Second-order bounds on the dipole moment μ_z of triplet HSeN

HSeN lies in the yz plane, with z pointing from Se to N and H on the +y side. It has Se–H = 1.49 Å, Se–N = 1.82 Å and ∠HSeN = 95°. Ĥ is the Coulomb Hamiltonian of 12 electrons (30 more are frozen) in 9 orbitals: 12a′² 13a′² 14a′² 15a′² 5a″² 16a′¹ 6a″¹ of Hartree–Fock (ROHF) in cc-pVDZ, and the 2 virtual combinations closest to the STO-3G space. Its rounded integrals define a finite-basis problem, not the continuum one. Energies are in Eh, with totals counted from E(ROHF) = −2454.760 Eh. The spin-averaged Fock levels are 12a′ −1.098 (60% on N), 13a′ −0.838 (53% on Se), 14a′ −0.543 (49% on Se), 15a′ −0.470 (54% on Se), 5a″ −0.407 (93% on Se), 16a′ −0.190 (97% on N), 6a″ −0.162 (93% on N), 17a′ 0.269 (57% on Se) and 18a′ 0.349 (47% on Se). Percentages are uncertified weights of orbitals on atoms and, below, of vectors in excitations i → a of the ROHF determinant (only the largest are listed).

ψ is the lowest of 1722 ³A″ states (in Cs), and A is the dipole moment μ_z, Σqz over all charges q, about the centre of nuclear charge (in D). Operators are projected on these states. Enclose ⟨A⟩ in ψ with a width quadratic in the error of the trial states φ: configuration interaction truncated by excitation rank. A sharp floor under the second level may be used. Bounds are rounded outwards. Widths are taken from the printed bounds; other table entries, intermediate steps and diagnostics use unrounded values.

As exceptions, shares of the width and ratios quoted in the text come from the printed numbers. The bound s on the sine of φ's angle to ψ is rounded up.

The one-electron matrix of A has the rounded eigenvalues −9.25, −7.18, −7.17, −5.54, −0.97, 1.45, 1.54, 2.11, 4.34, and the frozen electrons add 25.77. Filling the unrounded ones from either end with 7 up spins and 5 down spins gives A₋ = −31.5 ≤ A ≤ A₊ = 30.1. The second ³A″ level (74% 15a′ → 16a′), rounded down, is β = 0.084. A verified Cholesky factorization of Ĥ − β plus a rank-one term proves that only ψ lies below it (this step needs the whole matrix, and is not timed below). Let E and a be the means in φ, r = (Ĥ − E)φ, σ = ‖r‖ and f = (A − a)φ. By Temple and Eckart, the sine of φ's angle to ψ is at most s = σ/√(σ² + (β − E)²).

For x ⊥ φ, subtracting [Ĥ, |x⟩⟨φ| − |φ⟩⟨x|] from A leaves ⟨A⟩ unchanged since ψ is an eigenstate (the hypervirial theorem). In φ, the mean becomes a′ = a − 2⟨r, x⟩ and the spread ρ = ‖f − Kx‖, where K is Ĥ − E projected off φ. Splitting ψ along and across φ then puts ⟨A⟩ between a′ ∓ 2sρ + s²(A∓ − a′ ∓ 2σ‖x‖), and solving Kx ≈ f removes the term linear in s.

CISDTQ has E = −0.0564 and σ = 0.006288, so s = 0.006288/√(0.006288² + 0.1404²) ≈ 0.0448. It has a = −1.589, ‖f‖ = 5.606 and ⟨r, f⟩ = −0.000302. On f, K has mean 0.57825 and root mean square 0.60134, so the best multiple is x = (0.57825/0.60134²) f = 1.60 f, with ρ = 5.606×√(1 − (0.57825/0.60134)²) ≈ 1.54. With x minimizing ρ among m vectors f, Kf, …:
m | ms | ρ | ‖x‖ | a′ | 2sρ | lower | upper
0 | – | 5.61 | 0 | −1.589 | 0.501 | −2.2 | −1.0
1 | 12 | 1.54 | 8.96 | −1.588 | 0.138 | −1.79 | −1.38
2 | 27 | 0.899 | 10.0 | −1.589 | 0.0804 | −1.73 | −1.44
4 | 42 | 0.507 | 10.8 | −1.589 | 0.0453 | −1.70 | −1.47
8 | 63 | 0.100 | 11.7 | −1.589 | 0.00896 | −1.66 | −1.51
16 | 96 | 0.00713 | 11.8 | −1.589 | 0.000638 | −1.65 | −1.52
32 | 170 | 5.03×10⁻⁶ | 11.8 | −1.589 | 4.50×10⁻⁷ | −1.65 | −1.52

At m = 8 the bounds are −1.589 − 0.00896 − 0.00200×(29.91 + 0.15) and −1.589 + 0.00896 + 0.00200×(31.69 + 0.15). The two terms in ρ are then 12% of the width, against 84% at m = 0. The last x is 44% 5a″ → 6a″, 25% 15a′ → 17a′ and 7.6% 15a′ → 18a′, and its largest contributions to a′ − a are 0.00058 (14a′² 15a′² 5a″ → 6a″ 17a′² 18a′²), 0.00021 (13a′ 14a′ 15a′² 5a″ → 6a″ 17a′² 18a′²) and 0.00012 (12a′ 14a′² 15a′ 5a″ → 6a″ 17a′² 18a′²).

Diagonalization gives −1.5888, from which these errors are counted. Each row uses the first m within 15% of its best width (before clipping to A's range), and the last column divides its width by 0.289, the distance from ROHF's −1.300 to the uncertified true −1.589 (A₋ or A₊ marks a bound no better than that):
φ | dimension | σ | s | error of a | of the last a′ | width at m = 0 | m used | lower | upper | relative width
ROHF | 1 | 0.253 | 0.949 | 0.29 | −0.14 | 62 | 1 | A₋ | A₊ | 210
CIS | 32 | 0.246 | 0.940 | 0.27 | −0.11 | 62 | 1 | A₋ | A₊ | 210
CISD | 250 | 0.0637 | 0.419 | −0.0021 | 0.00019 | 21 | 4 | −8 | 5 | 45
CISDT | 824 | 0.0474 | 0.322 | 0.011 | −0.00011 | 15 | 4 | −5.2 | 2.2 | 26
CISDTQ | 1449 | 0.00629 | 0.0448 | −0.00063 | 1.2×10⁻⁵ | 1.2 | 8 | −1.66 | −1.51 | 0.52
CISDTQ5 | 1698 | 0.000780 | 0.00556 | 1.6×10⁻⁵ | 3.2×10⁻⁷ | 0.14 | 16 | −1.5898 | −1.5877 | 0.0073

From CIS to CISDTQ5, s falls 170-fold, the plain width 440-fold and the corrected one 29000-fold. The ROHF value, −1.29983, is first excluded by CISDTQ, and CISDTQ5 proves that correlation in this space lowers ⟨A⟩ by 0.2878 to 0.2900 D. ⟨A⟩ is negative, as CISDTQ is the first to prove. Of the uncertified shift, −0.289, changes of occupation (chiefly 14a′ −0.034, 15a′ −0.039, 5a″ −0.020, 17a′ +0.050 and 18a′ +0.039) supply −0.032. The other −0.257 is off-diagonal, A_pq times the density matrix, with its largest terms from 5a″–6a″ (2×2.50×(−0.0829) ≈ −0.41), 15a′–17a′ (2×2.92×0.0308 ≈ 0.18) and 14a′–16a′ (2×1.22×(−0.0294) ≈ −0.072).

Changing Se–N from 1.82 Å, with new orbitals, CISDTQ5 gives:
Se–N | ROHF | range | s | m | ρ | a′ | lower | upper
1.60 Å | −1.65 | [−27.2, 28.2] | 0.0099 | 16 | 0.010 | −1.9974 | −2.0001 | −1.9942
2.10 Å | −0.93 | [−36.3, 33.2] | 0.0027 | 16 | 0.0035 | −1.03924 | −1.03951 | −1.03898
2.50 Å | −0.45 | [−42.4, 38.3] | 0.00092 | 32 | 1.5×10⁻⁵ | −0.499010 | −0.499045 | −0.498977
2.90 Å | −0.03 | [−48.2, 43.7] | 0.00030 | 32 | 1.8×10⁻⁵ | −0.3020299 | −0.3020342 | −0.3020260

So ⟨A⟩ rises at each step from 1.60 Å to 2.90 Å.